The scattering length of the finite-range potential √r in the s wave, bounded by its Born series

In the continuum in three dimensions, H = −∇² + g v(r) (ħ = 1, mass ½), with v(r) = √r for r < 1 and v = 0 beyond. At zero energy and ℓ = 0 the radial function R approaches 1 − a/r. How tightly do N Born terms confine a at g = −2.7 and g = 40, and what changes with ℓ = 1?

Bounds are rounded outwards (lower ones down, upper ones up), as is the limit on the eigenvalues x, but coefficients in formulas go to the nearest. Percentages, except shares of μ, come from the printed numbers.

Expand R = Σ(−g)ⁿfₙ from the free solution f₀ = 1. Later orders are bounded and solve −fₙ₊₁″ − 2fₙ₊₁′/r = v fₙ with fₙ₊₁′(1) = −fₙ₊₁(1). Then a = m₀g − m₁g² + m₂g³ − …, with mₙ = fₙ₊₁(1).

v f₀ = √r
f₁ = 2/5 − 4r^(5/2)/35
m₀ = 2/7 ≈ 0.2857143
v f₁ = 2√r/5 − 4r³/35
f₂ = 24/175 − 8r^(5/2)/175 + 2r⁵/525
m₁ = 2/21 ≈ 0.09523810
v f₂ = 24√r/175 − 8r³/175 + 2r^(11/2)/525
f₃ = 52/1125 − 96r^(5/2)/6125 + 4r⁵/2625 − 8r^(15/2)/133875
m₂ = 80/2499 ≈ 0.03201281
v f₃ = 52√r/1125 − 96r³/6125 + 4r^(11/2)/2625 − 8r⁸/133875
f₄ = 72868/4685625 − 208r^(5/2)/39375 + 16r⁵/30625 − 16r^(15/2)/669375 + 4r¹⁰/7363125
m₃ = 296/27489 ≈ 0.01076794
m₄ = 56456/15586263, m₅ = 2713/2226609, m₆ ≈ 0.0004098678

These are moments of a positive measure μ on the eigenvalues x of the Birman–Schwinger kernel K = √v (−∇²)⁻¹ √v, and a = ∫ g dμ/(1 + gx). Here Tr K = 2/5 = 0.4 and Tr K² = 4/35 ≈ 0.11429, which exceeds each x², so 0 < x < 1/2.9. For g > −2.9, Jensen's inequality for dμ shows that (2g/7)/(1 + g/3) is below a for repulsion and above it for attraction. For x dμ it gives a ≤ 2g/7 − (2g²/21)/(1 + 40g/119). For (1 − 2.9x)dμ, whose mean is (m₁ − 2.9m₂)/(m₀ − 2.9m₁) = 30/119, it gives a ≥ (17g/480)/(1 + 30g/119) + (841g/3360)/(1 + 10g/29). With m₀m₂ − m₁² = 4/52479, m₀m₃ − m₁m₂ = 16/577269 and m₁m₃ − m₂² = 16/22898337, the two-point Gauss rule sharpens the first formula to (2g/7 + 2g²/231)/(1 + 4g/11 + 12g²/1309). Decimals are shown rounded, while these formulas, the Born sums and the bounds use unrounded ones. The tables use such rules for N moments, fixing nodes at the ends of the range as needed (Radau, Lobatto), and gaps are relative to a as found by direct integration.

At g = −2.7 the sector has no bound state, since 2.7 < 2.9:
N | Born sum | lower | upper | gap
1 | −0.7714 | −11.19 | −0.77 | 125%
2 | −1.466 | −10.84 | −7.71 | 38%
3 | −2.096 | −10.10 | −8.282 | 22%
4 | −2.668 | −8.81 | −8.33195 | 5.7%
5 | −3.188 | −8.3375 | −8.3323398 | 0.062%
6 | −3.660 | −8.33248 | −8.332349230 | 0.0016%
Direct integration (uncertified) gives −8.332349278, so the four-term sum misses by 68% and the Gauss rule by 0.0048%.

At g = 40 the series diverges, its radius being below m₀/m₁ ≈ 3.000:
N | Born sum | lower | upper | gap
1 | 11.43 | 0.772 | 11.5 | 1280%
2 | −141.0 | 0.797 | 1.128 | 39%
3 | 1908 | 0.804 | 0.880 | 9.1%
4 | −25660 | 0.8367 | 0.874 | 4.4%
5 | 345300 | 0.8369 | 0.83883 | 0.23%
6 | −4645000 | 0.838307 | 0.83878 | 0.056%
7 | 6.251×10⁷ | 0.838309 | 0.8383337 | 0.0029%
Direct integration (uncertified) gives 0.8383302, so the upper bound has 96% of the slack at N = 4. The hard sphere's a ≤ 1 beats the upper bound up to N = 2.

With ℓ = 1, R approaches r − a/r², R/r = Σ(−g)ⁿfₙ, f₀ = 1 and −fₙ₊₁″ − 4fₙ₊₁′/r = v fₙ with fₙ₊₁′(1) = −3fₙ₊₁(1):
v f₀ = √r
f₁ = 2/15 − 4r^(5/2)/55
m₀ = 2/33 ≈ 0.06060606
v f₁ = 2√r/15 − 4r³/55
f₂ = 32/2475 − 8r^(5/2)/825 + r⁵/550
m₁ = 1/198 ≈ 0.005050505
v f₂ = 32√r/2475 − 8r³/825 + r^(11/2)/550
f₃ = 43/37125 − 128r^(5/2)/136125 + r⁵/4125 − 2r^(15/2)/86625
m₂ = 10/22869 ≈ 0.0004372732
v f₃ = 43√r/37125 − 128r³/136125 + r^(11/2)/4125 − 2r⁸/86625
f₄ = 4363/42879375 − 172r^(5/2)/2041875 + 16r⁵/680625 − 4r^(15/2)/1299375 + r¹⁰/5630625
m₃ = 34/891891 ≈ 0.00003812125
Now Tr K = 2/15 ≈ 0.13333 and Tr K² = 4/495 ≈ 0.0080808, so 0 < x < 1/11.1. For g > −11.1, (7g/800)/(1 + 10g/231) + (1369g/26400)/(1 + 10g/111) ≤ a ≤ 2g/33 − (g²/198)/(1 + 20g/231). At g = −2.7 that is −0.211767 ≤ a ≤ −0.211687, around the integrated −0.21171218, a gap of 0.038% instead of 22%. The Gauss rule (2g/33 + g²/858)/(1 + 4g/39 + 4g²/3003) gives a ≤ −0.21171201. Numerically, the largest x is 1/11.45 instead of 1/2.973, and its share of μ 94% instead of 99%.